Ranking 4 shapes of H₈⁷⁺

Shape I: Sites 1–8 are fixed at (0,0,1), (0,1,0), (0,2,1), (1,0,0), (1,1,1), (1,2,0), (2,1,0) and (2,2,1), in units of 1.6/√2.
Shape II: Sites 1–8 are fixed at (0,0,0), (1,1,0), (1,1,2), (1,2,1), (2,1,1), (2,2,2), (2,3,1) and (3,2,1), in units of 1.6/√2.
Shape III: Sites 1–8 are fixed at (0,1,2), (1,1,1), (2,0,1), (2,1,2), (2,2,1), (3,0,0), (3,1,1) and (3,2,2), in units of 1.6/√2.
Shape IV: Sites 1–8 are fixed at (0,0,2), (0,1,1), (0,2,2), (1,1,0), (1,1,2), (2,0,0), (2,1,1) and (2,2,2), in units of 1.6/√2.
Each site holds a proton. An electron in ℝ³ has H = −½Δ − Σ Zᵢ/rᵢ in atomic units, Zᵢ being the 8 charges and rᵢ its distances to them. How do I, II, III and IV rank by the ground energy E, and by E + U with the nuclear repulsion U?

Bounds are rounded outwards (lower ones down, upper ones up). Differences and the percentage come from the printed bounds.

First, each one's point group, its repulsion, and the upper bound from an atomic orbital exp(−Zᵢrᵢ) on the best site:
I (Cs): U = 17/1.6 + 4/√5.12 + 6/√7.68 + 1/3.2 is in [14.870330, 14.870331]. Site 5 feels the potential 7/1.6 ≈ 4.38, and gives E ≤ −4.41.
II (Cs): U = 14/1.6 + 3/√5.12 + 8/√7.68 + 1/√15.36 + 2/√17.92 is in [13.690187, 13.690188]. Site 4 feels the potential 5/1.6 + 1/2.26 + 1/2.77 ≈ 3.93, and gives E ≤ −4.07.
III (C₁): U = 14/1.6 + 3/√5.12 + 7/√7.68 + 1/3.2 + 2/√12.8 + 1/√17.92 is in [13.709477, 13.709478]. Site 4 is as in II.
IV (C₁): U = 12/1.6 + 4/√5.12 + 8/√7.68 + 3/3.2 + 1/√15.36 is in [13.347173, 13.347174]. Site 5 feels the potential 5/1.6 + 1/2.26 + 1/2.77 ≈ 3.93, and gives E ≤ −4.07.

By Lieb's monotonicity theorem, E can't fall if none of the 28 distances shrinks.
E(I) ≤ E(III): sending I's sites 1–8 to III's 1, 3, 6, 2, 4, 7, 5, 8 stretches R₁₂ from 1.6 to 2.77, R₁₃ from 2.26 to 4.23, R₁₅ from 1.6 to 2.26, R₁₆ from 2.77 to 3.58, R₁₈ from 3.2 to 3.58, R₃₅ from 1.6 to 2.77 and 1 more.
E(I) ≤ E(IV): sending I's sites 1–8 to IV's 1, 3, 8, 2, 5, 7, 4, 6 stretches R₁₂ from 1.6 to 2.26, R₁₃ from 2.26 to 3.2, R₂₃ from 1.6 to 2.26, R₂₆ from 1.6 to 2.77, R₂₇ from 2.26 to 2.77, R₂₈ from 2.77 to 3.92 and 3 more.

Write E = −k²/2. Relative to −½Δ + k²/2, each k/rᵢ has the eigenvalue 1/n on the nth shell of Sturmians (hydrogen orbitals with exponent k) about its site. Raising these to 1/(N+1) past shell N can only strengthen the attraction, and dropping them only weaken it, so finite matrices enclose E (Birman–Schwinger). The table has these enclosures, and how many of the 6 pairs they order.
N | I | II | III | IV | by E | by E+U | time
2 | [−6.04, −3.12] | [−5.97, −2.92] | [−5.97, −2.90] | [−5.89, −2.72] | 0 | 0 | 0.2 s
4 | [−5.11, −4.81] | [−4.88, −4.37] | [−4.86, −4.37] | [−4.68, −4.24] | 1 | 3 | 0.3 s
7 | [−5.065, −5.044] | [−4.784, −4.747] | [−4.784, −4.755] | [−4.613, −4.586] | 5 | 5 | 1.8 s

N = 7 leaves open II/III in E, and II/III in E + U. The ground state is invariant under its point group, and the same shells give a floor ρ under the second invariant level. So an invariant Gaussian trial function with variance σ² has Temple's E ≥ ⟨H⟩ − σ²/(ρ − ⟨H⟩).
II: 554 functions (54 s) give E ≤ ⟨H⟩ ≤ −4.7744517 and σ² ≤ 3.50×10⁻⁵; with ρ = −3.89, E(II) ≥ −4.7744517 − 3.50×10⁻⁵/0.8844517 ≥ −4.774492.
III: 904 functions (70 s) give E ≤ ⟨H⟩ ≤ −4.7740099 and σ² ≤ 3.47×10⁻⁵; with ρ = −3.86, E(III) ≥ −4.7740099 − 3.47×10⁻⁵/0.9140099 ≥ −4.774048.

With the best bounds above, the differences in E are II − I in [0.269, 0.291], III − II in [0.000403, 0.000483] and IV − III in [0.161, 0.189]. So I < II < III < IV. The widest enclosure is 6.3% of the least difference between I and IV, 0.431. Despite a smaller U, II binds the electron better than III. The differences in E + U are II − IV in [0.154, 0.182], III − II in [0.019692, 0.019774] and I − III in [0.869, 0.891]. So IV < II < III < I.